Onsager's lower bound for Xe³⁵⁺

Xe³⁵⁺ (potassium-like xenon) has 19 electrons and a fixed nucleus, with H = Σᵢ(−½∇ᵢ² − 54/rᵢ) + W (continuum, nonrelativistic, atomic units), where W sums 1/rᵢⱼ over 171 pairs. Bound its lowest energy E by replacing W with a one-electron potential.

Bounds are rounded outwards (lower ones down, upper ones up). Gaps and percentages come from the printed numbers.

The Hartree–Fock determinant [Ar] 3d ²D gives E ≤ −6297. Its repulsion, 926, is a spherical Hartree energy of 1044 less X = 118 for exchange and self-interaction. Dropping W leaves hydrogenic shells with 2, 8 and 9 electrons, so E ≥ −54²(2/2 + 8/8 + 9/18) = −7290.

Smear each electron into a unit cloud ∝ exp(−|x − xᵢ|²/s²). By Newton's theorem two clouds repel by at most 1/rᵢⱼ, and the 19 clouds minus any screening charge σ have positive Coulomb energy, a square that we drop. If σ is a sum of Gaussians with charges q and radii a,

W ≥ Σᵢu(rᵢ) − D,  u(r) = Σq erf(r/√(a² + s²))/r − 1/(√(2π)s),  D = ΣΣqq′/√(π(a² + a′²)).

The electrons are now independent, so E is at least the sum of the 19 lowest levels of −½∇² − 54/r + u, less D. One Gaussian, with q = 17, a = 0.13 and s = 0.052, makes u = 17 erf(r/√0.019604)/r − 1/(0.052√(2π)) and D = 17²/(0.13√(2π)) ≤ 886.88. Sturm counts bound the levels from below, per electron: 1s² −1330.99, 2s² −261.09, 2p⁶ −254.80, 3s² −102.30, 3p⁶ −98.52, 3d −89.76, so E ≥ −5598.44 − 886.88 ≥ −6486.

Mean radii run from 0.028 to 0.29, so let each electron take, at each r, the allowed s that makes u largest. Each row refits the parameters (the first four rows start from the later ones), and its gap is measured from −6297.

Gaussians in σ | total charge | allowed widths | E ≥ | gap | gap/X | seconds
1 | 17 | 0.052 | −6486 | 189 | 1.60 | 0.5
3 | 19 | 0.047 | −6463 | 166 | 1.41 | 0.4
3 | 18.97 | 0.033, 0.092 | −6423 | 126 | 1.07 | 0.5
3 | 19.1 | 0.025, 0.046, 0.1 | −6414 | 117 | 0.992 | 0.5
1 | 15.9 | all | −6445 | 148 | 1.25 | 0.3
2 | 18.6 | all | −6407 | 110 | 0.932 | 0.4
3 | 18.9 | all | −6404 | 107 | 0.907 | 1

Of the first row's gap, more Gaussians alone remove 12%, free widths alone 22%, and both 43%.

With the single width 0.047, (q, a) = (1.4, 0.05), (6.4, 0.084), (11.2, 0.23) gives D ≤ 936.67 and, per electron, the lower bounds 1s² −1318.99, 2s² −259.26, 2p⁶ −251.38, 3s² −99.39, 3p⁶ −95.71, 3d −88.21, so E ≥ −5526.03 − 936.67 ≥ −6463.

The last row's (q, a) = (1.8, 0.028), (6.8, 0.084), (10.3, 0.25) gives D ≤ 973.88 (the unrounded sum of self-energies near 46.2, 220, 169 and cross terms near 156, 83.2, 300). At a few radii, with one term for each Gaussian and the smeared electron's self-energy last, adding the terms as rounded:

r | best s | u(r) | screened charge 54 − ru
0.02 | 0.020 | 53 + 87 + 46 − 20 = 166 | 50.7
0.05 | 0.030 | 32.9 + 77.8 + 45.6 − 13.3 = 143.0 | 46.9
0.1 | 0.047 | 17.8 + 58.4 + 43.4 − 8.5 = 111.1 | 42.9
0.2 | 0.085 | 9.0 + 33.4 + 36.9 − 4.7 = 74.6 | 39.1
0.5 | 0.22 | 3.59 + 13.56 + 19.91 − 1.81 = 35.25 | 36.4

Its lowest levels, beside those of the bare nucleus:

subshell | electrons | −54²/2n² | level ≥ | running sum
1s | 2 | −1458 | −1297.98 | −2595.96
2s | 2 | −365 | −256.95 | −3109.86
2p | 6 | −365 | −247.82 | −4596.78
3s | 2 | −162 | −96.03 | −4788.84
3p | 6 | −162 | −92.41 | −5343.30
3d | 1 | −162 | −86.26 | −5429.56

So E ≥ −5429.56 − 973.88 ≥ −6404, and the gap of 107 is 1.7% of the upper bound's size and 12% of the repulsion. Deleting each Gaussian in turn, without refitting, costs 43, 232 and 173.

Evaluating each step in the determinant splits the gap (uncertified):

source | first row | last row
smearing | 94.3 | 48.4
square: clouds about their spherical mean | 70.2 | 56.8
square: that mean minus σ | 20.4 | 0.1
the rest: orbital relaxation, mesh and rounding | 4.1 | 1.7

The hole energy, u minus the potential of σ, stands in for exchange. Per electron:

orbital | ⟨r⟩ | s there | exchange | hole energy | ratio
1s | 0.028 | 0.022 | −18.7 | −28.2 | 1.5
2s | 0.12 | 0.054 | −6.95 | −12.3 | 1.8
2p | 0.10 | 0.047 | −6.89 | −13.9 | 2.0
3s | 0.29 | 0.12 | −3.07 | −5.74 | 1.9
3p | 0.28 | 0.12 | −2.77 | −6.07 | 2.2
3d | 0.25 | 0.10 | −2.95 | −6.38 | 2.2

Summed over the determinant's electrons, hole energies overshoot exchange by 19, 53 and 29 in shells n = 1, 2 and 3. The gap is 1.3 times the 3d orbital's binding energy, 84.2.